Exactly solvable pieces for the spin-1/2 Heisenberg model on the ruby lattice, J = (1, 2/3)

Spins 1/2 sit on the infinite ruby lattice (3.4.6.4). Its 2D cell has six sites (A1 to A6), and A4(0,1) is A4 shifted by (0,1) cells. Each cell's twelve bonds form two symmetry classes:
class 1, J₁ = 1: A1–A3, A1–A6, A2–A4, A2–A5, A3–A6, A4–A5 (making triangles)
class 2, J₂ = 2/3: A1–A2, A1–A4(0,1), A2–A3(−1,0), A3–A5(0,1), A4–A6(−1,0), A5–A6 (making hexagons)
H = Σ J Sᵢ·Sⱼ counts each bond once, with ħ = 1. Bound the ground-state energy per site, e.

Decimal bounds are rounded outwards (lower ones down, upper ones up). Gaps and percentages come from the printed numbers.

Let cₖ be the mean of ⟨S·S⟩ over class k. The classes have 1 and 1 bonds per site, so e = c₁ + (2/3)c₂. An operator inequality on a small piece, averaged over its symmetry copies, constrains c₁ and c₂ in any state. Minimizing e under such constraints gives a lower bound. A piece's sites are numbered as listed, and a sum of spins shares its letter with its quantum number.

Single bonds allow −3/4 ≤ c₁, c₂ ≤ 1/4, so e ≥ −5/4, with the optimum c = (−3/4, −3/4).

Stars.
(a) On the three-arm star {A1, A2, A3, A6}, K = S₂+S₃+S₄ and T = S₁+K give S₁·K = (1/2)T(T+1) − (1/2)K(K+1) − 3/8, with minimum −5/4 at (K, T) = (3/2, 1) (next −3/4 at (1/2, 0), then 1/4 at (1/2, 1)). Its bonds 1–3, 1–4 (class 1) and 1–2 (class 2) give 2c₁ + c₂ ≥ −5/4, which the last optimum's −9/4 violates.
(b) On the four-arm star {A1, A2, A3, A6, A4(0,1)}, K = S₂+S₃+S₄+S₅ and T = S₁+K give S₁·K = (1/2)T(T+1) − (1/2)K(K+1) − 3/8, with minimum −3/2 at (K, T) = (2, 3/2) (next −1 at (1, 1/2), then 0 at (0, 1/2)). Its bonds 1–3, 1–4 (class 1) and 1–2, 1–5 (class 2) give 2c₁ + 2c₂ ≥ −3/2, which the last optimum's −3 violates.
By (a) and (b), e = (1/3)(2c₁ + c₂) + (1/6)(2c₁ + 2c₂) ≥ −5/12 − 1/4 = −2/3, now at c = (−1/2, −1/4).

Simplices.
(c) On the triangle {A1, A3, A6}, T = S₁+S₂+S₃ gives S₁·S₂ + S₁·S₃ + S₂·S₃ = (1/2)T(T+1) − 9/8, with minimum −3/4 at T = 1/2 (next 3/4 at 3/2). Its three bonds of class 1 give 3c₁ ≥ −3/4, which the last optimum's −3/2 violates.
By (b) and (c), e = (1/3)(2c₁ + 2c₂) + (1/9)(3c₁) ≥ −1/2 − 1/12 = −7/12, now at c = (−1/4, −1/2).

Complete multipartite pieces.
(d) On the square {A1, A5, A2, A6} (opposite corners first), K = S₁+S₂, L = S₃+S₄ and T = K+L give K·L = (1/2)T(T+1) − (1/2)L(L+1) − (1/2)K(K+1), with minimum −2 at (K, L, T) = (1, 1, 0) (next −1 at (1, 1, 1)). Its bonds 1–4, 2–3 (class 1) and 1–3, 2–4 (class 2) give 2c₁ + 2c₂ ≥ −2, which the last optimum's −3/2 satisfies.
They gain nothing, as c = (−1/4, −1/2) still satisfies the one inequality kept for these pieces.

Pieces with weighted inner bonds.
(e) On the 5-site piece {A1, A2, A4(0,1), A3, A6}, K = S₄+S₅, L = S₂+S₃+K and T = S₁+L give 2S₁·L + S₄·S₅ = T(T+1) − L(L+1) + (1/2)K(K+1) − 3/2, with minimum −11/4 at (K, L, T) = (0, 1, 1/2) and (1, 2, 3/2) (next −7/4 at (1, 1, 1/2)). Its bonds 1–4, 1–5, 4–5 (class 1) and 1–2, 1–3 (class 2), counted with their weights, give 5c₁ + 4c₂ ≥ −11/4, which the last optimum's −13/4 violates.
By (c) and (e), e = (1/18)(3c₁) + (1/6)(5c₁ + 4c₂) ≥ −1/24 − 11/24 = −1/2, now at c = (−1/4, −3/8).

Trial states give upper bounds.
Point the spins in a plane, with A1 at 0°, A2 at 180°, A3 at 120°, A4 at 300°, A5 at 60°, A6 at 240°, and turn them by 120° and 240° per cell along the two axes. Then c₁ = (1/4)cos 120° and c₂ = (1/4)cos 180°, so e ≤ −7/24 < −0.2916.
Put A2 and A6 down and A1, A3, A4 and A5 up, reversing with each step along the second axis. Then 4 of 6 and 6 of 6 bonds are antiparallel, so c = (−1/12, −1/4) and e ≤ −1/4 = −0.25.
On each antiparallel bond, with i up and j down, now apply exp(−2iθ SˣᵢSʸⱼ), and write s = sin θ, u = cos θ. These gates commute, and a partner of spin S shortens a site's mean spin by u^(2S). Summing 2S over a site's partners gives m = 3 (A1, A3, A4, A5) and 4 (A2, A6). With g = uᵐ⁻¹, a gated bond's ⟨S·S⟩ is multiplied by gᵢgⱼ + s(gᵢ + gⱼ), and any other's by u^(2S) for each partner that its ends don't share:
  c₁ = (1/12)u⁴ − (1/6)u⁵ − (1/6)su² − (1/6)su³
  c₂ = −(1/12)u⁴ − (1/6)u⁵ − (1/3)su² − (1/6)su³
At s = 0.36, c ≈ (−0.1556, −0.3341) and e ≤ −0.3783.
Or isolate the bond {A1, A2} and the bonds {A3, A6} and {A4, A5}, repeated in every cell. Rotation-averaged ground states make all other bonds vanish. So e ≤ (−1/2 − 2 × 3/4)/6 = −1/3 < −0.3333.

Each row keeps the pieces above it, except in the last column. Gaps run from the exact fractions above to the −0.3783 of the gated state, relative to its magnitude.
pieces added | inequalities kept for these pieces (the strongest for each left side) | e ≥ | gap | e ≥ from these and single bonds
single bonds | 4 | −1.2500 | 230% | −1.2500
stars | 5 | −0.6667 | 76% | −0.6667
simplices | 1 | −0.5834 | 54% | −0.7500
complete multipartite pieces | 1 | −0.5834 | 54% | −0.9167
pieces with weighted inner bonds | 5 | −0.5000 | 32% | −0.5167
The last column also rests on:
  5c₁ + 2c₂ ≥ −9/4, from weights 2 (1–2, 1–3, 1–4) and 1 (3–4) on the tailed triangle {A1, A2, A3, A6}
  for simplices, e = (2/3)c₂ + (1/3)(3c₁) ≥ −1/2 − 1/4 = −3/4
  for complete multipartite pieces, e = (1/3)c₁ + (1/3)(2c₁ + 2c₂) ≥ −1/4 − 2/3 = −11/12
  for pieces with weighted inner bonds, e = (1/15)(5c₁ + 2c₂) + (2/15)(5c₁ + 4c₂) ≥ −3/20 − 11/30 = −31/60
Of the inequalities kept in all rows together, six aren't printed above, as no bound in the table needs them.

So −0.5000 ≤ e ≤ −0.3783. The gated state leaves slack 0.2832 in (c) and 0.6356 in (e). Multiplied by 1/18 and 1/6, that is 13% and 87% of the gap of 0.1217. With e ≤ −0.3783, single bonds and the lettered inequalities force −0.250 ≤ c₁ ≤ 0.122; c₂ ≤ −0.192.

Varying J₂ alone also uses:
  2c₂ ≥ −1, from equal weights on the two-arm star {A1, A2, A4(0,1)}
The bound is then a broken line:
J₂ | optimal c | e ≥
0 to 4/5 | (−1/4, −3/8) | −1/4 − (3/8)J₂
4/5 to 2 | (−3/20, −1/2) | −3/20 − (1/2)J₂